Relaxation rate of a birth–death process with saturating self-activation

A count n = 0, 1, 2, … rises by one at rate b(n) = 4 + 12n/(n + 3) (inflow + saturating self-activation) and falls by one at rate d(n) = min(n, 4) + 2 max(n − 4, 0) (service + impatience). Bound the generator's gap Δ, with no cut-off on n.

Bounds are rounded outwards (lower ones down, upper ones up), and the constant B in Hardy's inequality is rounded up. Percentages come from the printed bounds.

For any observable f, the differences f(n+1) − f(n) decay under a tridiagonal matrix whose row n is −d(n), a(n) = b(n) + d(n+1), −b(n+1). Constants drop out, so its lowest level is Δ. A positive trial vector with successive ratios v(n) gives Chen's Barta-type bound Δ ≥ inf κ(n), κ = a(n) − d(n)/v(n−1) − b(n+1)v(n).
With v = 1, κ = (2n² + 14n − 12)/[(n + 3)(n + 4)] for n ≥ 4, and runs −2, −0.8, −0.2, 1/7, 19/14, 1.5, …. Its least value is at n = 0, and gives no bound.

From π(n+1)/π(n) = b(n)/d(n+1), the equilibrium π runs 0.00044, 0.0018, 0.0062, 0.018, 0.045, 0.082, 0.117, 0.141, 0.146, 0.132, 0.108, 0.079, 0.053, 0.033, 0.019, 0.010, 0.0050, 0.0024, …, with median 8. Hardy's inequality gives Δ ≥ 1/(4B), where B is the largest product of a tail's probability and the resistance Σ1/(πb) between it and the median. From the unrounded π, the largest on each side are 0.1532 × 2.347 for n ≤ 5 and 0.2029 × 1.824 for n ≥ 11. So Δ ≥ 1/(4 × 0.371) ≥ 0.673.

To force κ ≥ x, take p(n) = b(n+1)v(n) from the pivots p(n) = a(n) − x − b(n)d(n)/p(n−1):
n | b | d | a | p at x = 1.61, rounded down | at 1.62, up
0 | 4 | 0 | 5 | 3.39 | 3.38
1 | 7 | 1 | 9 | 5.3251 | 5.309
2 | 8.8 | 2 | 11.8 | 6.8848 | 6.8649
3 | 10 | 3 | 14 | 8.0325 | 8.01
4 | 76/7 | 4 | 118/7 | 9.8405 | 9.8154
5 | 11.5 | 6 | 19.5 | 10.878 | 10.851
6 | 12 | 8 | 22 | 11.564 | 11.533
7 | 12.4 | 10 | 24.4 | 12.067 | 12.029
8 | 140/11 | 12 | 294/11 | 12.46 | 12.411
9 | 13 | 14 | 29 | 12.783 | 12.716
10 | 172/13 | 16 | 406/13 | 13.06 | 12.964
11 | 94/7 | 18 | 234/7 | 13.31 | 13.164
12 | 13.6 | 20 | 35.6 | 13.554 | 13.318
13 | 13.75 | 22 | 37.75 | 13.821 | 13.417
14 | 236/17 | 24 | 678/17 | 14.165 | 13.43
15 | 14 | 26 | 42 | – | 13.277
16 | 268/19 | 28 | 838/19 | – | 12.739
17 | 14.2 | 30 | 46.2 | – | 11.14
18 | 100/7 | 32 | 338/7 | – | 5.6296
19 | 158/11 | 34 | 554/11 | – | −38.005
As p(14) ≥ b(15), continue with v = 1. Then κ(15 + j) − 1.61 ≥ (39j² + 1443j + 9738)/[100(j + 18)(j + 19)] ≥ 0, so Δ ≥ 1.61. The pivot −38.005 shows that a finite block has a level at or below 1.62, so Δ ≤ 1.62.

The same two tests, with x optimized:
pivots kept | tail v | Δ ≥ | Δ ≤ | width over the best upper bound | seconds
4 | 1 | none | 2.88 | – | 0.07
7 | 1 | 1.32 | 2.49 | 72% | 0.06
11 | 1 | 1.572 | 2.01 | 27% | 0.06
14 | 1 | 1.6088 | 1.74 | 8.1% | 0.07
18 | 1 | 1.61585 | 1.627 | 0.69% | 0.08
21 | 1 | 1.61615 | 1.61700 | 0.053% | 0.06
25 | 1 | 1.61617 | 1.61620 | 0.0019% | 0.07

So 1.61617 ≤ Δ ≤ 1.61620, a width of 0.0019% of the upper bound. Hardy reaches 42% of that bound. The test function n has ⟨b⟩/Var n ≈ 12.6/7.60, about 1.03 times that bound (uncertified).